Ground-state phase diagram of the Ising model on the triangular bilayer

The infinite triangular bilayer consists of the integer points (x, y, z) with z = 0 or 1, with metric R² = x² + xy + y² + z². Each site has a spin σ = ±1, and H = Σ J σᵢσⱼ + Σ Y σᵢσⱼσₖσₗ, counting each pair once, with couplings labelled by symmetry class. Y acts on every image of the tetrahedron (0,0,0), (1,0,0), (0,1,0), (0,0,1) (6 per site).

class | R² | example | pairs per site
1 | 1 | (0,0,0) to (1,0,0), Δz = 0 | 3
1′ | 1 | (0,0,0) to (0,0,1), Δz = ±1 | 1/2

Bound the ground-state energy per site, E₀, for all real J₁, J₁′ and Y.

With spatial averages C = ⟨σᵢσⱼ⟩ and U = ⟨σᵢσⱼσₖσₗ⟩, the energy per site is E = 3J₁C₁ + (1/2)J₁′C₁′ + 6YU. An inequality that holds in every state of a small cluster can be averaged over all the cluster's symmetry images. That makes it a linear constraint on these moments in any configuration, periodic or not. Below, a, b, c, … are the values on a cluster's sites, in order, and brackets give the classes of their pairs.

On the equilateral triangle a (0,0,0), b (1,0,0), c (0,1,0) [all pairs in class 1], ⟨(a+b+c)²⟩ = 3 + 6C₁ ≥ 1, as the sum is odd, so L₁ = 1 + 3C₁ ≥ 0.
On the tetrahedron a (0,0,0), b (1,0,0), c (0,1,0), d (0,0,1), add these lines, whose means follow the arrows:
  −bc → −C₁
  −ad → −C₁′
  abcd → U
Over 2⁴ states the least sum is −1, so L₂ = 1 − C₁ − C₁′ + U ≥ 0.
On the sites of L₂, add:
  −bc → −C₁
  ad → C₁′
  −abcd → −U
Over 2⁴ states the least sum is −1, so L₃ = 1 − C₁ + C₁′ − U ≥ 0.
On the sites of L₂, add:
  bc → C₁
  −ad → −C₁′
  −abcd → −U
Over 2⁴ states the least sum is −1, so L₄ = 1 + C₁ − C₁′ − U ≥ 0.
On the sites of L₂, add:
  bc → C₁
  ad → C₁′
  abcd → U
Over 2⁴ states the least sum is −1, so L₅ = 1 + C₁ + C₁′ + U ≥ 0.
On a (0,0,0), b (1,0,0), c (0,1,0), d (0,0,1), e (1,0,1), add:
  de → C₁
  −(abcd + abce) → −2U
Over 2⁵ states the least sum is −1, so L₆ = 1 + C₁ − 2U ≥ 0.
On the sites of L₆, add:
  de → C₁
  abcd + abce → 2U
Over 2⁵ states the least sum is −1, so L₇ = 1 + C₁ + 2U ≥ 0.

These enclose a polytope with 6 vertices. As E is linear, its least value at a vertex bounds E₀ from below.

vertex | k with Lₖ = 0 | C₁ | C₁′ | U | E
I | 2, 3, 4, 6 | 1 | 1 | 1 | (6J₁ + J₁′ + 12Y)/2
II | 2, 3, 5, 7 | 1 | −1 | −1 | (6J₁ − J₁′ − 12Y)/2
III | 1, 2, 4, 7 | −1/3 | 1 | −1/3 | (J₁′ − 2J₁ − 4Y)/2
IV | 1, 3, 5, 6 | −1/3 | −1 | 1/3 | (4Y − 2J₁ − J₁′)/2
V | 1, 4, 6 | −1/3 | 1/3 | 1/3 | (J₁′ + 12Y − 6J₁)/6
VI | 1, 5, 7 | −1/3 | −1/3 | −1/3 | (−6J₁ − J₁′ − 12Y)/6

Periodic structures realize these:
I: σ = +1 everywhere.
II: σ = −1 only where z ≡ 1 mod 2 (2-site cell).
III: σ = −1 only where y ≡ 0 mod 2 (4-site cell).
IV: σ = −1 only where y + z ≡ 0 mod 2 (4-site cell).
V: σ = −1 only at (0,0,0), (1,0,0), (0,0,1), with periods (1,1,0), (−1,2,0) (6-site cell).
VI: σ = +1 only where x − y − z ≡ 0 mod 3 (6-site cell).

As all 6 are realized, the bound is always exact. A realized vertex is a ground state wherever no adjacent vertex (in brackets) is lower:
I: J₁′ + 12Y ≤ 0 (II), J₁ + 2Y ≤ 0 (III), 4J₁ + J₁′ + 4Y ≤ 0 (IV), 12J₁ + J₁′ + 12Y ≤ 0 (V).
II: J₁′ + 12Y ≥ 0 (I), J₁′ + 4Y ≥ 4J₁ (III), 2Y ≥ J₁ (IV), J₁′ + 12Y ≥ 12J₁ (VI).
III: J₁ + 2Y ≥ 0 (I), 4J₁ ≥ J₁′ + 4Y (II), 12Y ≥ J₁′ (V), J₁′ ≤ 0 (VI).
IV: 4J₁ + J₁′ + 4Y ≥ 0 (I), J₁ ≥ 2Y (II), J₁′ ≥ 0 (V), J₁′ ≥ 12Y (VI).
V: 12J₁ + J₁′ + 12Y ≥ 0 (I), J₁′ ≥ 12Y (III), J₁′ ≤ 0 (IV).
VI: 12J₁ ≥ J₁′ + 12Y (II), J₁′ ≥ 0 (III), 12Y ≥ J₁′ (IV).

The last table starts from the box in which each moment has its own range, and admits the Lₖ by cluster size. It counts the region's vertices and those that a structure realizes. The searches whose results were kept took 1 s.

inequalities | vertices | realized | relative volume
none | 8 | 2 | 5.06
up to 3 sites | 8 | 2 | 3.38
up to 4 sites | 6 | 4 | 1.25
up to 5 sites | 6 | 6 | 1.00